Choosing N-representability conditions beyond P, Q and G: 6 electrons in 6 orbitals of the anion O=C=[C-]Cl with its O–C2–C3–Cl dihedral at 115°

The anion C₂ClO⁻ (SMILES O=C=[C-]Cl, with its heavy atoms numbered from the left), turned about its C2–C3 bond so that the dihedral O–C2–C3–Cl is 115° (from 180°). Bond lengths in Å: O–C2 1.22; C2–C3 1.24; C3–Cl 1.73. We keep 6 electrons in 6 localized RHF/cc-pVDZ orbitals, and freeze the other 32. Filled in the mean field: 1 = σ(C3–Cl), 2 = π(C2–C3), 3 = π′(C2–C3). Empty: 4 = π*(C2–C3), 5 = π*(O–C2–C3), 6 = σ*(C3–Cl).

H = Σ h_pq E_pq + ½ Σ (pq|rs)(E_pq E_rs − δ_qr E_ps), where E_pq = a_p†a_q + b_p†b_q, and a and b annihilate up and down electrons. Our bounds are for this finite model, defined by these rounded integrals, with h_pq = h_qp, (pq|rs) = (qp|rs) = (rs|pq) and all others zero. Repulsion integrals under 12 were replaced by their mean field. All energies are in millihartree.
h11 = −2687, h22 = −2215, h33 = −2273, h44 = −1727, h55 = −1572, h66 = −1960, h12 = 28, h13 = −78, h15 = 64, h16 = −364, h24 = 266, h25 = 42, h34 = 69, h35 = −206, h36 = −33, h45 = −6, h46 = 3, h56 = −71
(11|11) = 638, (11|22) = 355, (11|33) = 381, (11|44) = 341, (11|55) = 289, (11|66) = 565, (22|22) = 481, (22|33) = 433, (22|44) = 464, (22|55) = 420, (22|66) = 383, (33|33) = 503, (33|44) = 424, (33|55) = 418, (33|66) = 414, (44|44) = 498, (44|55) = 461, (44|66) = 369, (55|55) = 524, (55|66) = 313, (66|66) = 569
(12|12) = 15, (13|13) = 21, (14|14) = 14, (15|15) = 13, (16|16) = 134, (23|23) = 25, (24|24) = 120, (25|25) = 20, (26|26) = 17, (34|34) = 26, (35|35) = 89, (36|36) = 23, (45|45) = 21, (46|46) = 21
(11|13) = 23, (11|15) = −44, (11|16) = 13, (11|24) = −86, (11|25) = −12, (11|34) = −20, (11|35) = 60, (11|36) = 16, (22|16) = 91, (22|24) = −13, (22|35) = 12, (22|56) = −20, (33|16) = 101, (33|24) = −46, (33|25) = −16, (33|34) = −17, (33|35) = 62, (33|56) = −15, (44|15) = 13, (44|16) = 88, (44|24) = 25, (44|56) = −20, (55|13) = −13, (55|15) = 28, (55|16) = 68, (55|24) = 56, (55|34) = 13, (55|35) = −45, (55|56) = −19, (66|13) = 20, (66|15) = −34, (66|16) = 60, (66|24) = −98, (66|25) = −16, (66|34) = −23, (66|35) = 73, (66|36) = 13, (66|56) = −14
(12|14) = −12, (12|26) = 14, (12|46) = −15, (13|24) = −16, (13|35) = 20, (13|36) = 19, (14|26) = −12, (14|46) = 16, (15|24) = 18, (16|24) = −35, (16|35) = 28, (16|56) = −19, (23|24) = 12, (23|35) = −13, (23|45) = −13, (24|25) = 22, (24|34) = 20, (24|35) = −75, (25|35) = −21, (26|46) = −16, (34|35) = −21

How cheaply can we bound the energy E of the lowest singlet to within 0.3? The variational 2-RDM (two-electron reduced density matrix) lower bound, or bootstrap, is a semidefinite program. Its unknowns are the one- and two-body moments (expectation values), and it minimizes ⟨H⟩ under conditions that the true state meets. The moments that it finds, the minimizer, need not be those of any state. They can be taken real, and averaged over spin rotations. We start with the sum rules ⟨N⟩ = 6, ⟨E_pq N⟩ = 6⟨E_pq⟩ and ⟨S²⟩ = 0, and with ⟨O†O⟩ ≥ 0 for every O that removes two electrons (the P condition), adds two (Q) or moves one (G). At each step we try further conditions, going on to larger ones, up to a limit, if none gains much. We shortlist them by their results, and from that list keep the cheapest that meets the target, or else the cheapest that gains at least nine tenths as much as the best.

For orbital 1, say, α1 = a1†a1, β1 = b1†b1, α1′ = 1 − α1, n1 = E11, m1 = 2 − n1, S1 is its spin, and z1, s1 and d1 project on zero, single and double occupation. A configuration lists the number of electrons in each orbital. The upper bound comes from a trial state, here the lowest singlet eigenvector, at −8232.422. Its main configurations, with their weights rounded down, are 222000 95.0%, 211110 1.3%, 202200 1.0%, 220020 0.65%, 022002 0.64%, 221010 0.29%. Numbers are computed in floating point unless they are called proved. Proved bounds are rounded outwards. Unproved energies and gains can be off by 1 in their last digit, as we round them so that they add up. Working uses the printed numbers, an expectation value given without working uses the unrounded moments, and a 0 may be a small number rounded.

Step 1. P, Q and G give −8237.170, which leaves a gap of 4.748. We show a few of the moments, rounded, in units of 10⁻⁴. We mostly pick ones that differ a lot from the trial state's, or that a test below depends on.
moment | meaning | trial state | minimizer
d6 | σ*(C3–Cl) doubly occupied | 75 | 97
m2n6 | holes in π(C2–C3) times electrons in σ*(C3–Cl) | 30 | 164
n4n6 | electrons in π*(C2–C3) times electrons in σ*(C3–Cl) | 22 | 164
S2·S6 | spin correlation of π(C2–C3) and σ*(C3–Cl) | 2 | 13
E61² | a pair from σ(C3–Cl) to σ*(C3–Cl) | −1633 | −1756
E21E64 | electrons from σ(C3–Cl) to π(C2–C3) and from π*(C2–C3) to σ*(C3–Cl) | 155 | 230
E42E53 | electrons from π(C2–C3) to π*(C2–C3) and from π′(C2–C3) to π*(O–C2–C3) | 2307 | 2431
Against the trial state, the minimizer changes the terms of H that move no electrons by +7.03. Among the others, it saves most on moving two electrons from π(C2–C3) and π′(C2–C3) to π*(C2–C3) and π*(O–C2–C3) (−1.85), then a pair from σ(C3–Cl) to σ*(C3–Cl) (−1.66), then two electrons from σ(C3–Cl) and π(C2–C3) to π*(C2–C3) and π*(O–C2–C3) (−1.65).
With K = n4 + n5 + n6 electrons excited, ⟨K(K − 1)⟩/⟨K⟩ would be 1 for double excitations alone. It is 1.03 in the trial state and 1.57 in the minimizer, whose excitations come in larger bunches.

Erdahl's T1 condition is ⟨O†O + OO†⟩ ≥ 0 for any sum O of products of three annihilators. The three-body terms cancel. T2 is like T1, but for products of a creator followed by two annihilators. The negative eigenvalues of the whole T1 matrix, over spin orbitals, add up to −1214 in those units, with most weight on products of the orbitals 126 (9%), 345 (7%), 136 (7%) and 146 (5%). Those of T2 add up to −5708, led by 5†16 (3%), 2†35 (3%), 4†16 (3%) and 1†35 (2%).

To find the numbered tests, we scan thousands of simple inequalities at the minimizer, and pick a few that it breaks, favouring short ones with a large estimated gain. For contrast, we sometimes add one that it meets.

(1) This tests the amplitude for moving two electrons from σ(C3–Cl) and π*(C2–C3) to π(C2–C3) and σ*(C3–Cl) with the T2 operators u = b6†a1a6, v = b4†a2a6 and w = b6†a2a4, writing (u,v) for ⟨u†v + vu†⟩.
(u,u) = ⟨α1α6β6′ + α1′α6′β6⟩ = ⟨½ n6 − d6 + ⅔ S1·S6⟩ = ½(209) − 97 + ⅔(−7) ≈ 2.8
(v,v) = ⟨α2β4′α6 + α2′β4α6′⟩ = ⟨½ n6 + ¼ m2n4 − ¼ m2n6 − ¼ n4n6 + ⅓ S2·S4 + ⅓ S2·S6 + ⅓ S4·S6⟩ = ½(209) + ¼(738) − ¼(164) − ¼(164) + ⅓(−127) + ⅓(13) + ⅓(−10) ≈ 166
(w,w) = ⟨α2α4β6′ + α2′α4′β6⟩ = ⟨½ n4 − ¼ m2n4 + ¼ m2n6 − ¼ n4n6 + ⅓ S2·S4 + ⅓ S2·S6 + ⅓ S4·S6⟩ = ½(469) − ¼(738) + ¼(164) − ¼(164) + ⅓(−127) + ⅓(13) + ⅓(−10) ≈ 8.7
(u,v) = ⟨−a2†b6†b4a1⟩ = ⟨−⅓ E21E64 − ⅙ E61E24⟩ = −⅓(230) − ⅙(−168) ≈ −49
(u,w) = ⟨a1†a6†a4a2⟩ = ⟨⅙ E12E64 − ⅙ E62E14⟩ = ⅙(28) − ⅙(17) ≈ 1.8
(v,w) = ⟨−a6†b6†b4a4⟩ = ⟨−½ E64²⟩ = −½(56) = −28
For O = 4u + v + w, (O,O) = 16(2.8) + 166 + 8.7 + 8(−49) + 8(1.8) + 2(−28) ≈ −214, which is impossible. The trial state gives 111. Mixing in 214/325 ≈ 66% of the trial state would repair it, so alone it can close at most that much of the gap.

(2) The spin of π(C2–C3) can couple to σ*(C3–Cl) only while that holds one electron, and S2·S6 is −¾ in a singlet and ¼ in a triplet. So S2·S6 ≤ ¼ s6.
⟨¼ s6 − S2·S6⟩ = ¼(14) − 13 = −9.5, which is impossible. The trial state gives 5.4.

Braces limit O to some orbitals. Three sets in braces give the orbitals for each of O's three factors. Doublet or quartet limits O to that spin. We can ask that a few orbitals have a positive reduced density matrix, with only the electron numbers and spins that the other orbitals can complete. Its higher moments are new unknowns, shared with any other condition on those orbitals.
A condition's cost is its number of Lagrange multipliers: one for an equation or inequality, and r(r + 1)/2 for each spin block with r rows, which makes 2034 for P, Q and G. Its least eigenvalue is that of its matrix at the current minimizer, in the moments' units, with a row for each distinct product of operators. Its gain is the rise in the bound when we add it and solve again. A density matrix has a row for each allowed state. Higher moments are chosen to make the least eigenvalue as large as possible, even where kept conditions share them.
To search for good orbitals for a type of condition, we estimate the gains of many choices, solve with up to three of the most promising, and list the best. Other candidates may just take the orbitals of a numbered test. In all we solve with 17 conditions, and list 8.
condition | cost | least eigenvalue | gain
(1) alone | 1 | – | 0.262
(1) with any coefficients | 6 | −13 | 0.283
density matrix of {1,3} | 15 | −5.0 | 0.026
(2) for every choice of orbitals | 30 | – | 0.024
T1 on {1,3,6} | 37 | −20 | 0.279
T1 on {6}{1,3}{1,2,3,4} | 93 | −20 | 0.224
quartet T2 on {1,2,4,6} | 300 | −23 | 0.754
doublet T1 on {1,2}{2,4,6}{4,5,6} | 325 | −24 | 0.704
We keep quartet T2 on {1,2,4,6}, and the gap falls to 3.994.

Step 2.
moment | meaning | trial state | minimizer
m3n6 | holes in π′(C2–C3) times electrons in σ*(C3–Cl) | 47 | 157
n5n6 | electrons in π*(O–C2–C3) times electrons in σ*(C3–Cl) | 21 | 132
E53² | a pair from π′(C2–C3) to π*(O–C2–C3) | −1624 | −1768
E65² | a pair from π*(O–C2–C3) to σ*(C3–Cl) | 51 | 100
E51E42 | electrons from σ(C3–Cl) to π*(O–C2–C3) and from π(C2–C3) to π*(C2–C3) | −460 | −866
⟨K(K − 1)⟩/⟨K⟩ is 1.44, against 1.03 in the trial state.

The negative eigenvalues of T1 add up to −1026, led by 126 (9%), 345 (8%), 136 (7%) and 246 (5%). Those of T2 add up to −4586, led by 5†16 (3%), 2†35 (3%), 6†35 (3%) and 4†16 (2%).

(3) This tests the amplitude for moving a pair from π*(O–C2–C3) to σ*(C3–Cl) with the T2 operators u = b5†a1a6, v = b1†a1a6 and w = b6†a1a5.
(u,u) = ⟨α1β5′α6 + α1′β5α6′⟩ = ⟨½ n6 + ¼ m1n5 − ¼ m1n6 − ¼ n5n6 + ⅓ S1·S5 + ⅓ S1·S6 + ⅓ S5·S6⟩ = ½(211) + ¼(102) − ¼(341) − ¼(132) + ⅓(−11) + ⅓(−6) + ⅓(−11) ≈ 3.4
(v,v) = ⟨α1β1′α6 + α1′β1α6′⟩ = ⟨½ m1 − z1 + ⅔ S1·S6⟩ = ½(180) − 76 + ⅔(−6) = 10
(w,w) = ⟨α1α5β6′ + α1′α5′β6⟩ = ⟨½ n5 − ¼ m1n5 + ¼ m1n6 − ¼ n5n6 + ⅓ S1·S5 + ⅓ S1·S6 + ⅓ S5·S6⟩ = ½(432) − ¼(102) + ¼(341) − ¼(132) + ⅓(−11) + ⅓(−6) + ⅓(−11) ≈ 233
(u,v) = ⟨b5†b1α1′ − b5†b1α6⟩ = ⟨½ E51m1 − ⅓ E51n6 − ⅙ E61E56⟩ = ½(−10) − ⅓(−2) − ⅙(17) ≈ −7.2
(u,w) = ⟨−a6†b6†b5a5⟩ = ⟨−½ E65²⟩ = −½(100) = −50
(v,w) = ⟨−a6†b6†b1a5⟩ = ⟨−½ E61E65⟩ = −½(5) = −2.5
For O = 4u + 2v + w, (O,O) = 16(3.4) + 4(10) + 233 + 16(−7.2) + 8(−50) + 4(−2.5) ≈ −198, which is impossible. The trial state gives 230.

We solve with 27 conditions, and list 10.
condition | cost | least eigenvalue | gain
(3) with any coefficients | 6 | −10 | 0.062
T1 on {1,3,6} | 37 | −13 | 0.142
density matrix of {1,5,6} | 105 | −2.2 | 0.499
T1 on {1,3,5,6} | 220 | −20 | 0.594
doublet T1 on {1,3}{5,6}{1,2,3,5,6} | 300 | −23 | 0.596
quartet T2 on {1,3,5,6} | 300 | −24 | 0.522
doublet T1 on {1,2}{2,4,6}{4,5,6} | 325 | −16 | 0.208
T2 on {4,5,6}†{1,3}{4,5,6} | 837 | −23 | 0.390
density matrix of {1,3,5,6} | 860 | −0.98 | 1.267
doublet T1 on {5,6}{1,2,3,5}{1,3,4,5} | 861 | −31 | 1.136
We keep the density matrix of {1,3,5,6}, and the gap falls to 2.727.

Step 3.
moment | meaning | trial state | minimizer
z2 | π(C2–C3) empty | 128 | 150
m2n4 | holes in π(C2–C3) times electrons in π*(C2–C3) | 643 | 724
m2n6 | holes in π(C2–C3) times electrons in σ*(C3–Cl) | 30 | 115
n4n6 | electrons in π*(C2–C3) times electrons in σ*(C3–Cl) | 22 | 93
E42² | a pair from π(C2–C3) to π*(C2–C3) | −2080 | −2194
⟨K(K − 1)⟩/⟨K⟩ is 1.26, against 1.03 in the trial state.

The negative eigenvalues of T1 add up to −712, led by 126 (9%), 345 (9%), 245 (7%) and 234 (7%). Those of T2 add up to −2735, led by 2†35 (4%), 4†16 (4%), 5†24 (3%) and 3†24 (3%).

(4) W = S1·S2 − 3 S1·S4 vanishes unless σ(C3–Cl) has an unpaired electron. If only orbital 2 has one too, W ≥ −¾, and if only 4 has, W ≥ −¾. If both have, W is −½ in the quartet and ½ ± ½√13 in the doublets. So, rounding down, W ≥ −(11/8) s1.
⟨(11/8) s1 + S1·S2 − 3 S1·S4⟩ = (11/8)(31) + (−10) − 3(7) ≈ 11.6, so it holds. The trial state gives 24.7.

(5) This tests the amplitude for moving two electrons from π′(C2–C3) and π*(C2–C3) to π(C2–C3) and π*(O–C2–C3) with the T2 operators u = b2†a2a3, v = b3†a2a4, w = b5†a2a4 and x = b4†a2a5.
(u,u) = ⟨α2β2′α3 + α2′β2α3′⟩ = ⟨½ m2 − z2 + ⅔ S2·S3⟩ = 73
(v,v) = ⟨α2β3′α4 + α2′β3α4′⟩ = ⟨½ m2 − ¼ m2m3 − ¼ m2n4 + ¼ m3n4 + ⅓ S2·S3 + ⅓ S2·S4 + ⅓ S3·S4⟩ = 18
(w,w) = ⟨α2α4β5′ + α2′α4′β5⟩ = ⟨½ n4 − ¼ m2n4 + ¼ m2n5 − ¼ n4n5 + ⅓ S2·S4 + ⅓ S2·S5 + ⅓ S4·S5⟩ = 15
(x,x) = ⟨α2β4′α5 + α2′β4α5′⟩ = ⟨½ n5 + ¼ m2n4 − ¼ m2n5 − ¼ n4n5 + ⅓ S2·S4 + ⅓ S2·S5 + ⅓ S4·S5⟩ = 234
(u,v) = ⟨−a4†b2†b3a3⟩ = ⟨−½ E23E43⟩ = 16
(u,w) = ⟨−a3†b5†b2a4⟩ = ⟨−⅙ E32E54 − ⅓ E52E34⟩ = −29
(u,x) = ⟨−a5†b2†b4a3⟩ = ⟨−⅙ E23E54 − ⅓ E53E24⟩ = 117
(v,w) = ⟨b5†b3α2′ − b5†b3α4⟩ = ⟨⅓ E53m2 − ⅓ E53n4 − ⅙ E52E23 − ⅙ E43E54⟩ = 4
(v,x) = ⟨−a4†b4†b3a5⟩ = ⟨−½ E43E45⟩ = −7
(w,x) = ⟨−a5†b5†b4a4⟩ = ⟨−½ E54²⟩ = −36
For O = 5u − 4v + 4w − 2x, (O,O) = 25(73) + 16(18) + 16(15) + 4(234) − 40(16) + 40(−29) − 20(117) − 32(4) + 16(−7) − 16(−36) = −515, which is impossible. The trial state gives 374. So alone it can close at most 515/889 ≈ 58% of the gap.

We solve with 18 conditions, and list 9.
condition | cost | least eigenvalue | gain
(5) alone | 1 | – | 0.041
(4) alone | 1 | – | 0.000
(5) with any coefficients | 10 | −8.2 | 0.044
T1 on {2,3,4,5} | 220 | −13 | 0.119
quartet T2 on {2,3,4,5} | 300 | −15 | 0.207
doublet T1 on {2,4}{1,2,3}{1,3,4,5,6} | 820 | −19 | 0.602
T1 on {2,4}{1,4,5}{2,3,4,5,6} | 846 | −19 | 0.632
density matrix of {1,2,4,6} | 860 | −0.44 | 0.746
doublet T1 on {5,6}{1,2,3,5}{1,3,4,5} | 861 | −19 | 0.420
We keep the density matrix of {1,2,4,6}, and the gap falls to 1.981.

Step 4.
moment | meaning | trial state | minimizer
m2 | holes in π(C2–C3) | 431 | 470
n5 | electrons in π*(O–C2–C3) | 370 | 407
z3 | π′(C2–C3) empty | 92 | 108
m2n4 | holes in π(C2–C3) times electrons in π*(C2–C3) | 643 | 711
E42² | a pair from π(C2–C3) to π*(C2–C3) | −2080 | −2191
Against the trial state, the minimizer changes the terms of H that move no electrons by +4.44. Among the others, it saves most on moving a pair from π(C2–C3) to π*(C2–C3) (−1.33), then two electrons from π(C2–C3) and π′(C2–C3) to π*(C2–C3) and π*(O–C2–C3) (−0.95), then a pair from π′(C2–C3) to π*(O–C2–C3) (−0.86).

The negative eigenvalues of T1 add up to −446, led by 345 (11%), 234 (8%), 126 (7%) and 235 (7%). Those of T2 add up to −1685, led by 2†35 (5%), 5†24 (4%), 4†35 (4%) and 3†24 (3%).

(6) This tests the amplitude for moving two electrons from π(C2–C3) and π*(C2–C3) to π′(C2–C3) and π*(O–C2–C3) with the T2 operators u = b3†a2a4, v = b3†a3a5, w = b4†a3a5 and x = b4†a4a5.
(u,u) = ⟨α2β3′α4 + α2′β3α4′⟩ = ⟨½ m2 − ¼ m2m3 − ¼ m2n4 + ¼ m3n4 + ⅓ S2·S3 + ⅓ S2·S4 + ⅓ S3·S4⟩ = 20
(v,v) = ⟨α3β3′α5 + α3′β3α5′⟩ = ⟨½ m3 − z3 + ⅔ S3·S5⟩ = 7
(w,w) = ⟨α3β4′α5 + α3′β4α5′⟩ = ⟨½ n5 + ¼ m3n4 − ¼ m3n5 − ¼ n4n5 + ⅓ S3·S4 + ⅓ S3·S5 + ⅓ S4·S5⟩ = 23
(x,x) = ⟨α4β4′α5 + α4′β4α5′⟩ = ⟨½ n4 − d4 + ⅔ S4·S5⟩ = 75
(u,v) = ⟨a3†a5†a4a2⟩ = ⟨⅙ E32E54 − ⅙ E52E34⟩ = −4
(u,w) = 0
(u,x) = ⟨a5†b3†b4a2⟩ = ⟨⅙ E32E54 + ⅓ E52E34⟩ = 31
(v,w) = ⟨b4†b3α3′ − b4†b3α5⟩ = ⟨½ E43m3 − ⅓ E43n5 − ⅙ E53E45⟩ = 6
(v,x) = ⟨−a3†b4†b3a4⟩ = ⟨⅔ S3·S4⟩ = 6
(w,x) = ⟨−a4†a3β4 + a4†a3α5⟩ = ⟨−½ E43n4 + ⅙ E43n5 − ⅙ E53E45⟩ = −19
For O = 2u + 2v − w − x, (O,O) = 4(20) + 4(7) + 23 + 75 + 8(−4) − 4(0) − 4(31) − 4(6) − 4(6) + 2(−19) = −36, which is impossible. The trial state gives 44. So alone it can close at most 36/80 ≈ 45% of the gap.

We solve with 15 conditions, and list 7.
condition | cost | least eigenvalue | gain
(6) alone | 1 | – | 0.017
(6) with any coefficients | 10 | −4.0 | 0.022
T1 on {2,3,4,5} | 220 | −13 | 0.095
quartet T2 on {2,3,4,5} | 300 | −13 | 0.154
doublet T1 on {4,5}{1,2,5}{1,2,3,4,6} | 820 | −14 | 0.250
T1 on {2,4}{1,4,5}{2,3,4,5,6} | 846 | −14 | 0.339
density matrix of {2,3,4,5} | 860 | −0.66 | 0.580
We keep the density matrix of {2,3,4,5}, and the gap falls to 1.401.

Step 5.
moment | meaning | trial state | minimizer
m2 | holes in π(C2–C3) | 431 | 464
m3 | holes in π′(C2–C3) | 374 | 405
n5 | electrons in π*(O–C2–C3) | 370 | 401
E42² | a pair from π(C2–C3) to π*(C2–C3) | −2080 | −2156
E42E53 | electrons from π(C2–C3) to π*(C2–C3) and from π′(C2–C3) to π*(O–C2–C3) | 2307 | 2392

The negative eigenvalues of T1 add up to −193, led by 126 (12%), 345 (11%), 235 (7%) and 146 (6%). Those of T2 add up to −753, led by 4†16 (4%), 4†24 (3%), 4†25 (3%) and 5†45 (3%).

T2′ extends T2 by letting each of its two squares add its own single annihilators, on any of the same orbitals, to O.
We solve with 28 conditions, and list 12. From a long list like this one we also drop some at random, but never the best of all.
condition | cost | least eigenvalue | gain
T1 on {2,4,5,6} | 220 | −1.3 | 0.005
quartet T2 on {1,2,3,4} | 300 | 1.6 | 0.000
density matrices of {1,2,3}, {1,2,5}, {1,3,4} and {1,4,5} | 420 | 0.28 | 0.000
T1 on {3,5}{1,2,4}{2,3,4,6} | 823 | −7.9 | 0.080
T1 on {2,4}{1,4,5}{2,3,4,5,6} | 846 | −5.6 | 0.060
density matrix of {1,2,3,4} | 860 | −0.07 | 0.100
doublet T1 on {1,4}{1,2,3,5}{1,2,3,6} | 861 | −6.9 | 0.039
T1 on {2,3,4,5,6} | 875 | −4.7 | 0.027
T2′ on {1,2,3,4,5,6}†{2,4}{3,5} | 2130 | −2.3 | 0.012
all of T1 | 2695 | −12 | 0.247
quartet T2 | 4095 | −10 | 0.218
all of T2′ | 30201 | −32 | 1.166
We keep all of T2′, and the gap falls to 0.235.

These five additions cost 33081, and meet the target. Leaving out each addition in turn would lose 0.000, 0.000, 0.000, 0.004 and 1.166. So the density matrix of {1,3,5,6}, the costliest that the target can spare, could now be dropped, which would save 860 and leave a gap of 0.235. For comparison, P, Q and G would leave 1.549 with all of T1 at a cost of 2695, or 0.239 with all of T2′ at a cost of 30201.

For the conditions that we kept, the Lagrange multipliers write H as a constant plus terms with nonnegative expectation values (a sum-of-squares certificate, too long to print). Rounding them and the trial state, checking in exact arithmetic and rounding the result outwards proves −8232.657 ≤ E ≤ −8232.421.
Evaluating the certificate in the trial state shows where the remaining gap is, rounded so as to add up: 0.001 in P, 0.002 in Q, 0.076 in G, 0.014 in the density matrix of {2,3,4,5} and 0.142 in all of T2′. The other conditions have under 0.001 each.